Inner projections for two particles on a sphere, with Lorentzian repulsion

Two spin-½ fermions on the surface of a sphere in ℝ³ have H = −½(∇₁² + ∇₂²) + V, with V = 1/(0.25 + r²) along the chord r, for unit radius. E is the lowest level of symmetry ¹P°, whose states are functions of r times z₁ + z₂.

Bounds are rounded outwards (lower ones down, upper ones up). Gaps come from the printed numbers.

Write the state as f(r) times the free state with orbital momenta 0 and 1. On f, H = 1 + K + V, and means ⟨…⟩ have the weight r(4 − r²) on [0, 2]. Here Krᵏ = ¼k(k + 4) rᵏ − k² rᵏ⁻², so Kr² = −4 + 3r² and Kr³ = −9r + (21/4)r³. Its levels are 0, 3, 8, … ⟨Krᵏ⟩ = 0 and ⟨r⟩ = 16/15 give ⟨r²⟩ = 4/3, ⟨r³⟩ = 64/35, ⟨r⁴⟩ = 8/3, ⟨r⁵⟩ = 256/63, ⟨r⁶⟩ = 32/5, ⟨r⁷⟩ = 1024/99 and ⟨r⁸⟩ = 256/15.

Schwarz's inequality gives V ≥ |g⟩⟨g|/⟨g²/V⟩ for any g. Choosing g = (K − ε)f makes this weaker repulsion solvable: it lifts as many of K's levels above ε as the quadratic form G = ⟨fg⟩ + ⟨g²/V⟩ has negative directions. Try f = 1, with Kf = 0 and 1/V = 0.25 + r²:
⟨(0.25 + r²)f²⟩ = ⟨1/4 + r²⟩ = 1/4 + 4/3 = 19/12.
So G = (19/12)ε² − ε, negative from 0 to 0.632. Hence E − 1 ≥ 0.631.

At ε = 0.862, one level must be lifted:
f = 1 + 0.53r² − 0.14r³
g = −2.982 + 1.26r + 1.13314r² − 0.61432r³
⟨fg⟩ ≈ ⟨−2.982 + 1.26r − 0.44732r² + 0.47096r³ + 0.4241642r⁴ − 0.4842292r⁵ + 0.0860048r⁶⟩ ≈ −1.65937
⟨g²/V⟩ ≈ ⟨2.223081 − 1.87866r + 7.599712r² − 5.884811r³ − 5.236467r⁴ + 6.171262r⁵ − 0.1697329r⁶ − 1.392221r⁷ + 0.3773891r⁸⟩ ≈ 1.65843.
G ≈ −0.00094 < 0, so E − 1 ≥ 0.862. Bazley's projection on 1, 2, 4, 8 and 16 of K's eigenfunctions gives 0.631, 0.807, 0.8648, 0.87126 and 0.871368434.

Building f from the first n of 1, r², r³, …, with Rayleigh–Ritz in the same, encloses E − 1. Gaps are relative to V's shift of this level, about 0.871.
n | lower | upper | gap | time
2 | 0.807 | 0.882 | 8.6% | 10 ms
3 | 0.8626 | 0.8720 | 1.1% | 50 ms
4 | 0.87084 | 0.87139 | 0.063% | 10 ms
6 | 0.871307 | 0.871370 | 0.0072% | 20 ms
8 | 0.8713657 | 0.8713685 | 0.00032% | 30 ms
12 | 0.871368458 | 0.871368470 | 1.4×10⁻⁶% | 70 ms
So 1.871368458 ≤ E ≤ 1.871368470.